Sharing out the kinetic energy in He₂H₃⁶⁺ as a centred trigonal pyramid

Nucleus 1 (charge 2) is at (0,0,0); nuclei 2–4 (charge 1) are at height z = 0, 1 from the z axis, at azimuths 0°, 120° and 240°; nucleus 5 (charge 2) is at (0,0,1.2). They are held fixed. An electron in ℝ³, at distances r₁, …, r₅ from them, has H = −½Δ − 2/r₁ − 1/r₂ − 1/r₃ − 1/r₄ − 2/r₅ in atomic units. How well do fragments of fewer than 5 nuclei bound its ground energy E from below?

Bounds are rounded outwards (lower ones down, upper ones up). Gaps, and the percentages of them closed, come from the printed bounds.

The point group C₃v makes the sites within {2–4} equivalent. The distances are
site | to 1 | to 2 | to 3 | to 4 | to 5
1 | 0 | 1 | 1 | 1 | 1.2
2 | 1 | 0 | 1.73 | 1.73 | 1.56
5 | 1.2 | 1.56 | 1.56 | 1.56 | 0

If H is an average of Hamiltonians with charges on fewer sites, E is at least the average of their ground energies, since H's ground state is a trial state for each of these fragments. If each fragment's weight is shared among its images under C₃v, it's enough to match the total charges 2 on {1}, 3 on {2–4} and 2 on {5}. Single atoms do best with charge 7 each and the weights 2/7, 3/7 and 2/7, which gives E ≥ −24.5. For more sites, a search with linear programs picks weights, and charges in steps of 0.5. Pairs are certified in spheroidal coordinates, larger fragments by Birman–Schwinger.

With nearest-neighbour pairs:
−½Δ − 0.5/r₁ − 5/r₂ (sites 1 apart) ≥ −13.01, weight 2/5
−½Δ − 4.5/r₁ − 5/r₅ (sites 1.2 apart) ≥ −16.32, weight 2/5
−½Δ − 5/r₂ ≥ −12.5, weight 1/5
The charges add up: (2/5)(0.5) + (2/5)(4.5) = 2 on {1}; (2/5)(5) + (1/5)(5) = 3 on {2–4}; (2/5)(5) = 2 on {5}. So E ≥ −(2/5)(13.01) − (2/5)(16.32) − (1/5)(12.5) ≥ −14.24.

With all pairs:
−½Δ − 3.5/r₁ − 3.5/r₅ (sites 1.2 apart) ≥ −9.55, weight 4/7
−½Δ − 3.5/r₂ − 3.5/r₃ (sites 1.73 apart) ≥ −8.29, weight 3/7
The charges add up: (4/7)(3.5) = 2 on {1}; (3/7)(7) = 3 on {2–4}; (4/7)(3.5) = 2 on {5}. So E ≥ −(4/7)(9.55) − (3/7)(8.29) ≥ −9.01.

With triples:
−½Δ − 2/r₁ − 1.5/r₂ − 2/r₅ (sites 1, 1.2, 1.56 apart) ≥ −5.47, weight 1/16
−½Δ − 2.5/r₁ − 2/r₂ − 2.5/r₅ ≥ −7.62, weight 3/4
−½Δ − 2.5/r₂ − 2.5/r₃ − 2.5/r₄ (sites 1.73, 1.73, 1.73 apart) ≥ −6.53, weight 3/16
The charges add up: (1/16)(2) + (3/4)(2.5) = 2 on {1}; (1/16)(1.5) + (3/4)(2) + (3/16)(7.5) = 3 on {2–4}; (1/16)(2) + (3/4)(2.5) = 2 on {5}. So E ≥ −(1/16)(5.47) − (3/4)(7.62) − (3/16)(6.53) ≥ −7.29.

With quadruples:
−½Δ − 2/r₁ − 1.5/r₂ − 1.5/r₃ − 2/r₅ (sites 1, 1, 1.2, 1.73, 1.56, 1.56 apart) ≥ −6.84, weight 1
Its images average to H, so E ≥ −6.84.

All 5 nuclei together, with 15 Sturmian shells each, give −6.7293 ≤ E ≤ −6.7225 in 1.6 s. Gaps are measured from −6.7225.
fragments | site sets tried | lower | gap/(−E) | previous gap closed | added time
atoms | 3 | −24.5 | 264% | – | –
nearest-neighbour pairs | 2 | −14.24 | 112% | 58% | 0.3 s
all pairs | 4 | −9.01 | 34% | 70% | 0.1 s
triples | 4 | −7.29 | 8.4% | 75% | 6.9 s
quadruples | 3 | −6.84 | 1.7% | 79% | 6.3 s

By weight, the chosen pairs are 1.43 apart, against 1.41 over all 10 pairs. Searching again without one pair and its equivalents takes −9.01 to −10.39 for {1,5} and −9.50 for {2,3}. The pair bound lets each fragment choose its own state, with these uncertified moments:
state | ⟨−½Δ⟩ | ⟨1/r⟩ at 1 | ⟨1/r⟩ at 2–4 | ⟨1/r⟩ at 5
{1,5}, charges 3.5, 3.5 | 5.35 | 2.13 | – | 2.13
{2,3}, charges 3.5, 3.5 | 5.63 | – | 1.99 | –
all 5 | 2.3 | 1.99 | 0.945 | 1.12
On average they pay 5.47 of kinetic energy for 14.5 of attraction, where the real state pays 2.3 for 9.0.

The nuclei repel by at least 14.90, so the −14.24 from nearest-neighbour pairs, unlike the atoms' bound, puts this geometry above −2, the energy of He⁺ and 4 distant bare nuclei.